The mixture A₂B₂ in a two-dimensional trap, with Coulomb forces

Two bosons A of mass 1 and two bosons B of mass 6 move in ℝ², each with p²/2m + ½mx² (ħ = ω = 1). A pair at distance r has V = 2/r for AA, V = 1/r for AB and V = 0.5/r for BB. E is the ground-state energy.

Bounds, including those on the pairs' levels, are rounded outwards (lower ones down, upper ones up). The gap and its percentage come from the printed numbers.

The total mass is 2 + 12 = 14. Post's identity makes H − 1 a sum of pair terms ½wp² + ½kr² + V, with k = mm′/14 and w = (m + m′)²/(14mm′). Bazley's projection certifies their levels.
pair | number | k | w | √(wk) | first order | level ≥
AA | 1 | 1/14 | 2/7 | 0.1429 | 0.1429 + 2.5066 | 1.1107
AB | 4 | 3/7 | 7/12 | 0.5000 | 0.5000 + 1.6410 | 1.5498
BB | 1 | 18/7 | 2/7 | 0.8571 | 0.8571 + 1.5350 | 1.9962
So E ≥ 1 + 1.1107 + 4 × 1.5498 + 1.9962 = 10.3061.

The internal kinetic energy of A₂ and B₂ can be reshared, since any normalized mix of pᵢ − P/N, pⱼ − P′/N′ and two species' relative momentum is conjugate to r, with P and P′ their total momenta. A share s from N bosons of total mass M gives like pairs w = 4s/M, and n unlike pairs √w = Σ√(s(N − 1)²/Mn) + √((M + M′)²/14MM′n). A gives 0.16 (was 1/7) to AA and 0.84 (was 6/7) to AB; B gives 0.15 (was 1/7) to AB and 0.85 (was 6/7) to BB (0.51 s to optimize).
pair | w, rounded down | √(wk) | first order | level ≥
AA | 0.16 × 2 ≥ 0.32000 | 0.1512 | 0.1512 + 2.4366 | 1.1178
AB | [√(0.84 × 1/8) + √(0.15 × 1/48) + √(7/48)]² ≥ 0.58036 | 0.4987 | 0.4987 + 1.6431 | 1.5488
BB | 0.85 × 1/3 ≥ 0.28333 | 0.8536 | 0.8536 + 1.5382 | 1.9934
Now E ≥ 1 + 1.1178 + 4 × 1.5488 + 1.9934 = 10.3064.

From above take exp(−½Σar²), with a = −0.1 for AA, 0.23 for AB and 1.4 for BB. A pair has ⟨r²⟩ = R and ⟨1/r⟩ = √(π/R), where R is its resistance in a network of conductances a. Modes within A have stiffness −2 × 0.1 + 2 × 0.23 = 0.26 and within B have stiffness 2 × 0.23 + 2 × 1.4 = 3.26. Energies are rounded up.
pair | R | (1/2)a(1/m + 1/m′) | (1/2)kR | ⟨V⟩ | all such pairs
AA | 2/0.26 ≈ 7.692 | −0.1000 | 0.2748 | 1.2782 | 1.4530
AB | (1/2)/0.26 + (1/2)/3.26 + 1/0.9200 ≈ 3.1634 | 0.1342 | 0.6779 | 0.9966 | 7.2348
BB | 2/3.26 ≈ 0.6135 | 0.2334 | 0.7888 | 1.1315 | 2.1537
With the centre of mass, E ≤ 11.8415.

So 10.3064 ≤ E ≤ 11.8415. The gap 1.5351 is 24% of the trial state's Σ|⟨V⟩| = 6.40, and resharing gained little. Gaussians of the unrounded widths overshoot the reshared levels by totals of 0.4560 for AA, 0.8697 for AB and 0.1578 for BB, leaving 0.0516 for the trial state's extra kinetic energy and rounding.

Scaling every V gives:
V for AB | A's share to AB | Post | reshared | upper
0.2/r | 0.86 | 5.749 | 5.749 | 5.942
4/r | 0.85 | 20.720 | 20.720 | 26.714